Quantum Max Cut on a graph with 6 vertices and 11 edges

On 6 qubits, hᵢⱼ = (1 − SWAPᵢⱼ)/2 projects on a singlet. Bound the top eigenvalue λ of Σ hᵢⱼ over the 11 edges 1–2, 1–4, 1–6, 2–3, 2–5, 3–4, 3–5, 3–6, 4–5, 4–6, 5–6.

Bounds are rounded outwards (lower ones down, upper ones up). Percentages come from the printed bounds, and the share of λ that the matching achieves is rounded down.

Any state's score bounds λ from below. A maximum cut, {1,3,5} | {2,4,6}, misses 3–5, 4–6, and scores 9/2 as a product state. Singlets on the matching 1–6, 2–5, 3–4 leave 1/4 on the other edges, and score 3 + 8/4 = 5.

From above, a star of d edges has Σh ≤ (d+1)/2, so the positive parts of 2⟨h⟩ − 1 form a fractional matching. Its dual, yᵢ + yⱼ ≥ 1 with y = 1/2 on every vertex, gives λ ≤ (11 + 3)/2 = 7.

Squares of Hermitian operators are nonnegative, and expand by h² = h and {hᵢⱼ, hᵢₖ} = (hᵢⱼ + hᵢₖ − hⱼₖ)/2. Images are under the 8 symmetries generated by (1 2)(3 4)(5 6) and (4 6).
  (2 − (h₁₂ + h₁₄ + h₁₆))² = 4 − 2(h₁₂ + h₁₄ + h₁₆) − 0.5(h₂₄ + h₂₆ + h₄₆), weight 1, 2 images
  (2 − (h₁₄ + h₃₄ + h₄₅ + h₄₆))² = 4 − 1.5(h₁₄ + h₃₄ + h₄₅ + h₄₆) − 0.5(h₁₃ + h₁₅ + h₁₆ + h₃₅ + h₃₆ + h₅₆), weight 1, 4 images
The weighted sum is ≥ 0, with constant 2×4 + 4×4 = 24. Dropping non-edges, each coefficient of −h should reach 4:
  1–2: 2×2 = 4
  1–4, 1–6, 2–3, 2–5: 2 + 1.5 + 0.5 = 4
  3–4, 3–6, 4–5, 5–6: 2×1.5 + 2×0.5 = 4
  3–5, 4–6: 3×0.5 + 2×1.5 = 4.5
So λ ≤ 24/4 = 6.

An eigenstate of total spin 0 attains this, so λ = 6 exactly, and the stars are 17% off. At level k of a hierarchy, a semidefinite program finds the best sum of squares of degree-k polynomials in Paulis or swaps:
  Pauli level 1 (5 moments): λ ≤ 8.0001, 33% off
  swap level 1 (16 moments): λ ≤ 6.00001, <0.001% off

Total spin 3 scores 0. For each lower total spin S, the top eigenvalue, and its bound from swap level 1 with ⟨hS²⟩ = S(S+1)⟨h⟩ imposed:
  S = 2, irrep [5,1], dimension 6 − 1 = 5: 3; bound 3.001
  S = 1, irrep [4,2], dimension 15 − 6 = 9: 5; bound 5.001
  S = 0, irrep [3,3], dimension 20 − 15 = 5: 6; bound 6.001
Only S = 0 has a bound reaching λ.

By the printed squares alone, the matching achieves 5/6 ≥ 83.3% of λ.